11 repelling beads joined by 10 springs into a star with arms of 2, 4 and 4 springs

Classical beads a to k move in three dimensions. Each of the springs ab, bc, cd, de, ef, eh, fg, hi, ij, jk has the energy r²/2, and each of the 55 pairs of beads adds 1/r², r being their distance. Springs can cross. Enclose the lowest energy E₀.

Bounds are rounded outwards (lower ones down, upper ones up), the best c down, and energies in other dimensions up. Gaps come from the printed bounds.

For any w > 0, 1/r² ≥ m(w) − wr²/2 with m = √(2w), and equality at w = 2/r⁴. Giving each pair a weight w leaves Σ m(w) plus a quadratic form in the positions, with the matrix Ω = L − L(w), where L is the springs' graph Laplacian and L(w) that of the weights. So Ω ⪰ 0 proves E₀ ≥ Σ m(w).

Equal weights. The degrees are 1, 2, 2, 2, 3, 2, 1, 2, 2, 2, 1, and det(λ − L) = λ(λ − 1)(λ³ − 6λ² + 9λ − 1)(λ⁶ − 13λ⁵ + 64λ⁴ − 149λ³ + 166λ² − 78λ + 11). Its lowest nonzero root, 0.1206, must cover the eigenvalue 11w of L(w), so w = 0.01096 (rounded down) and E₀ ≥ 8.14.

Paths. There are 10, 10, 10, 9, 8, 5, 2, 1 pairs at graph distances D = 1, 2, 3, 4, 5, 6, 7, 8. Try w = c/D⁴. By Cauchy–Schwarz a pair's r² is at most D times the sum of r² along a shortest path, so it loads each spring there by c/D³, shared equally among such paths. The loads, divided by c, are
de eh: 1 + 3/8 + 5/27 + 6/64 + 6/125 + 4/216 + 2/343 + 1/512 = 1.7282
ef: 1 + 3/8 + 4/27 + 4/64 + 4/125 + 2/216 = 1.6269
cd hi: 1 + 2/8 + 4/27 + 5/64 + 5/125 + 4/216 + 2/343 + 1/512 = 1.5426
bc ij: 1 + 2/8 + 2/27 + 3/64 + 4/125 + 3/216 + 2/343 + 1/512 = 1.4246
fg: 1 + 1/8 + 2/27 + 2/64 + 2/125 + 2/216 = 1.2556
ab jk: 1 + 1/8 + 1/27 + 1/64 + 2/125 + 2/216 + 1/343 + 1/512 = 1.2078
Loads up to 1 keep Ω ⪰ 0, so c ≈ 0.5786. The unrounded c gives m ≈ 1.0758, 0.2689, 0.1195, 0.0672, 0.0430, 0.0299, 0.0220, 0.0168 and E₀ ≥ 15.80. Testing Ω directly allows c = 0.6574, for 16.84.

Free weights. E is convex in the Gram matrix of the beads, so its minimum in 10 dimensions is easy to find, and its unrounded distances give the best w, here rounded down.
pairs | D | r | w | m
ab jk | 1 | 1.243 | 0.837 | 1.2938
bc ij | 1 | 1.303 | 0.693 | 1.1773
cd hi | 1 | 1.336 | 0.627 | 1.1198
de eh | 1 | 1.404 | 0.515 | 1.0149
ef | 1 | 1.376 | 0.557 | 1.0555
fg | 1 | 1.259 | 0.796 | 1.2617
ac ik | 2 | 2.546 | 0.0475 | 0.3082
bd hj | 2 | 2.639 | 0.0412 | 0.2871
ce ei | 2 | 2.740 | 0.0355 | 0.2665
df fh | 2 | 2.375 | 0.0628 | 0.3544
dh | 2 | 2.494 | 0.0516 | 0.3212
eg | 2 | 2.635 | 0.0414 | 0.2877
ad hk | 3 | 3.882 | 0.0088 | 0.1327
be ej | 3 | 4.042 | 0.00748 | 0.1223
cf fi | 3 | 3.572 | 0.0122 | 0.1562
ch di | 3 | 3.744 | 0.0101 | 0.1421
dg gh | 3 | 3.509 | 0.0131 | 0.1619
ae ek | 4 | 5.285 | 0.00256 | 0.0716
bf fj | 4 | 4.807 | 0.00374 | 0.0865
bh dj | 4 | 5.010 | 0.00317 | 0.0796
cg gi | 4 | 4.570 | 0.00458 | 0.0957
ci | 4 | 4.906 | 0.00345 | 0.0831
af fk | 5 | 6.011 | 0.00153 | 0.0553
ah dk | 5 | 6.232 | 0.00132 | 0.0514
bg gj | 5 | 5.711 | 0.00188 | 0.0613
bi cj | 5 | 6.112 | 0.00143 | 0.0535
ag gk | 6 | 6.851 | 0.000907 | 0.0426
ai ck | 6 | 7.296 | 0.000705 | 0.0375
bj | 6 | 7.270 | 0.000716 | 0.0378
aj bk | 7 | 8.415 | 0.000398 | 0.0282
ak | 8 | 9.529 | 0.000242 | 0.0220
Ω has the diagonal 0.099, 0.41, 0.565, 0.666, 1.281, 0.486, 0.122, 0.666, 0.565, 0.41, 0.099, and exact elimination finds only the positive pivots 0.1, 0.142, 0.172, 0.164, 0.282, 0.263, 0.001, 0.129, 0.09, 0.006. So E₀ ≥ 17.4698. Weights of 14 digits (0.01 s) give 17.478684, and with the best of 150 descents in 3D,
17.478684 ≤ E₀ ≤ 17.478685.

Relative to the upper bound, the gap is 53% with equal weights, 9.6% with paths, 3.7% with the best c and under 0.0001% with free weights. The relaxed optimum spans 2 dimensions (numerically), with Σx² = 87.0, 23.8 along its principal axes. In a ground state the form ½ Σ Ω_ij x_i·x_j of the 14-digit weights can't exceed their gap, 1×10⁻⁶. Past its lowest 3, the eigenvalues of that Ω exceed 0.050, so the squared distances from a plane sum to at most 4×10⁻⁵. In 1D the best found is 25.408.